Adding strictly correlated electrons to 7 sites of a square lattice

A finite lattice model has any number of electrons, at most one per site. The sites are A (0,0), B (1,0), C (5,0), D (7,0), E (8,0), F (6,1), G (6,2):

  A B       C   D E
              F
              G

The softened Coulomb pair energy 240/(r + 2) is rounded to w = 80, 70, 60, 57, 50, 48, 40, 34, 34, 32, 30, 30, 29, 27, 24 at squared distances r² = 1, 2, 4, 5, 8, 9, 16, 25, 26, 29, 36, 37, 40, 49, 64. For 0 ≤ x ≤ 0.5 the mean occupations are ρ = A 0.1 + x, B x, C 0.6, D 0.6, E 0.7, F 0.9, G 0.5 + x. A plan is a mixture of configurations (lists of occupied sites) with these means, and V(x) is the least mean repulsion of any plan.

The pair energies are
   B  C  D  E  F  G
A 80 34 27 24 30 29
B    40 30 27 34 32
C       60 48 70 57
D          80 70 57
E             57 50
F                80

Lower bounds. For a potential u on the sites, let c be the least of repulsion minus summed u over the 128 configurations. Averaging over a plan gives V(x) ≥ c + Σ u_i ρ_i(x), a line of slope u_A + u_B + u_G. Each u below is optimal at the stated x, and a configuration that attains c is in brackets.
1. At x = 0, u = (83, 93, 180, 210, 185, 220, 187) has c = 288 − 698 = −410 (ADEF) and Σuρ = 663.3 + 363x, so V ≥ 253.3 + 363x.
2. At x = 0.5, u = (166, 181, 226, 249, 214, 262, 228) has c = 469 − 1086 = −617 (ABDFG) and Σuρ = 801.2 + 575x, so V ≥ 184.2 + 575x.
3. Lines 1 and 2 cross at x ≈ 0.33, where u = (117, 127, 212, 237, 211, 250, 216) has c = 500 − 1027 = −527 (ACDEF) and Σuρ = 761.8 + 460x, so V ≥ 234.8 + 460x.
4. Lines 1 and 3 cross at x ≈ 0.19, where u = (91, 101, 188, 213, 185, 223, 190) has c = 291 − 715 = −424 (ACDF) and Σuρ = 674.9 + 382x, so V ≥ 250.9 + 382x.
5. Lines 2 and 3 cross at x = 0.44, where u = (120, 135, 226, 249, 214, 262, 228) has c = 500 − 1071 = −571 (ACDEF) and Σuρ = 796.6 + 483x, so V ≥ 225.6 + 483x.
6. Lines 1 and 4 cross at x ≈ 0.13, where u = (86, 96, 180, 207, 182, 217, 187) has c = 288 − 692 = −404 (ADEF) and Σuρ = 657 + 369x, so V ≥ 253 + 369x.
7. Lines 3 and 4 cross at x ≈ 0.21, where u = (114, 124, 211, 236, 208, 246, 213) has c = 466 − 982 = −516 (ACDEG) and Σuρ = 753.1 + 451x, so V ≥ 237.1 + 451x.
8. Lines 3 and 5 cross at x = 0.4, where u = (117, 132, 223, 246, 214, 259, 225) has c = 500 − 1059 = −559 (ACDEF) and Σuρ = 788.5 + 474x, so V ≥ 229.5 + 474x.
9. Lines 4 and 6 cross at x ≈ 0.16, where u = (88, 98, 182, 207, 182, 217, 187) has c = 263 − 669 = −406 (ACEF) and Σuρ = 658.4 + 373x, so V ≥ 252.4 + 373x.
10. Lines 3 and 7 cross at x ≈ 0.26, where u = (115, 125, 212, 237, 209, 248, 214) has c = 500 − 1021 = −521 (ACDEF) and Σuρ = 757.4 + 454x, so V ≥ 236.4 + 454x.
11. Lines 3 and 8 cross at x ≈ 0.38, where u = (117, 130, 215, 240, 214, 253, 219) has c = 500 − 1039 = −539 (ACDEF) and Σuρ = 771.7 + 466x, so V ≥ 232.7 + 466x.

Upper bounds. At both ends, and wherever the highest line changes, a plan attains it:
x = 0: 0.3 CEF + 0.3 DFG + 0.1 ADEF + 0.1 CDEF + 0.1 CDEG + 0.1 CEFG costs 0.3·175 + 0.3·207 + 0.1·288 + 0.1·385 + 0.1·352 + 0.1·362 = 253.3.
Lines 1 and 6, x = 0.3/6 = 0.05: 0.25 CEFG + 0.2 DFG + 0.15 ADEF + 0.15 CEF + 0.1 CDEG + 0.1 CDF + 0.05 BDEF costs 0.25·362 + 0.2·207 + 0.15·288 + 0.15·175 + 0.1·352 + 0.1·200 + 0.05·298 = 271.45.
Lines 6 and 9, x = 0.6/4 = 0.15: 0.35 CEFG + 0.2 ADEF + 0.15 BDFG + 0.1 CDEG + 0.1 CDF + 0.05 ADFG + 0.05 CEF costs 0.35·362 + 0.2·288 + 0.15·303 + 0.1·352 + 0.1·200 + 0.05·293 + 0.05·175 = 308.35.
Lines 9 and 4, x = 1.5/9 = 1/6: 11/30 CEFG + 0.2 ADEF + 1/6 BDFG + 0.1 CDEG + 0.1 CDF + 1/30 ACEF + 1/30 ADFG costs (11/30)·362 + 0.2·288 + (1/6)·303 + 0.1·352 + 0.1·200 + (1/30)·263 + (1/30)·293 = 9437/30.
Lines 4 and 7, x = 13.8/69 = 0.2: 0.4 CEFG + 0.2 ADEF + 0.2 BDFG + 0.1 ACDF + 0.1 CDEG costs 0.4·362 + 0.2·288 + 0.2·303 + 0.1·291 + 0.1·352 = 327.3.
Lines 7 and 10, x = 0.7/3 = 7/30: 0.4 CEFG + 7/30 BDFG + 1/6 ADEF + 0.1 ACDEG + 1/15 ACDF + 1/30 CDEF costs 0.4·362 + (7/30)·303 + (1/6)·288 + 0.1·466 + (1/15)·291 + (1/30)·385 = 1027/3.
Lines 10 and 3, x = 1.6/6 = 4/15: 11/30 CEFG + 4/15 BDFG + 0.1 ACDEF + 0.1 ACDEG + 0.1 ADEF + 1/30 ACEF + 1/30 ADFG costs (11/30)·362 + (4/15)·303 + 0.1·500 + 0.1·466 + 0.1·288 + (1/30)·263 + (1/30)·293 = 5362/15.
Lines 3 and 11, x = 2.1/6 = 0.35: 0.3 BDFG + 0.2 ACEFG + 0.2 CEFG + 0.1 ACDEF + 0.1 ACDEG + 0.05 ADEFG + 0.05 BDEF costs 0.3·303 + 0.2·479 + 0.2·362 + 0.1·500 + 0.1·466 + 0.05·504 + 0.05·298 = 395.8.
Lines 11 and 8, x = 3.2/8 = 0.4: 0.3 ACEFG + 0.3 BDFG + 0.1 ACDEF + 0.1 ACDEG + 0.1 BDEFG + 0.1 CEFG costs 0.3·479 + 0.3·303 + 0.1·500 + 0.1·466 + 0.1·517 + 0.1·362 = 419.1.
Lines 8 and 5, x = 3.9/9 = 13/30: 0.4 ACEFG + 4/15 BDFG + 2/15 BDEFG + 1/15 ACDEF + 1/15 ACDEG + 1/30 BCDEG + 1/30 CDFG costs 0.4·479 + (4/15)·303 + (2/15)·517 + (1/15)·500 + (1/15)·466 + (1/30)·481 + (1/30)·394 = 434.9.
Lines 5 and 2, x = 41.4/92 = 0.45: 0.4 ACEFG + 0.25 BDFG + 0.15 BDEFG + 0.05 ACDEF + 0.05 ACDEG + 0.05 ACDFG + 0.05 BCDEG costs 0.4·479 + 0.25·303 + 0.15·517 + 0.05·500 + 0.05·466 + 0.05·514 + 0.05·481 = 442.95.
x = 0.5: 0.4 ACEFG + 0.2 BDEFG + 0.1 ABDFG + 0.1 ACDFG + 0.1 BCDEG + 0.1 BDFG costs 0.4·479 + 0.2·517 + 0.1·469 + 0.1·514 + 0.1·481 + 0.1·303 = 471.7.
Mixing neighbouring plans attains it in between, so V is exact throughout. Its greatest sag below its end-to-end chord is 13.36, and relative to that the largest gap was 98% with 2 lines, 9.2% with 3, 6.9% with 4, 3.4% with 5, 3.3% with 6, 2.2% with 7 and 1.3% with 8 to 10.

At a kink two potentials are optimal, so their difference stops a combination of counts n from fluctuating:
x | slope | in every optimal plan
0.05 | 363 → 369 | n(AB) − n(DEF) = −2
0.15 | 369 → 373 | n(ABC) = 1
1/6 | 373 → 382 | 2n(CDF) + n(ABEG) = 6
0.2 | 382 → 451 | n(ABCDEFG) = 4
7/30 | 451 → 454 | 2n(F) + n(ABCDEG) = 5
4/15 | 454 → 460 | n(ABEFG) = 3
0.35 | 460 → 466 | n(BCDEFG) = 4
0.4 | 466 → 474 | 4n(C) + 3n(DFG) + n(B) = 10, and also n(BC) = 1
13/30 | 474 → 483 | n(ABCDFG) = 4
0.45 | 483 → 575 | n(AB) = 1
For any bias b between 483 and 575, V(x) − bx is least at x = 0.45. Of the slope's overall rise of 212, the kink where the total number is sharp carries 69 at x = 0.2 (four electrons).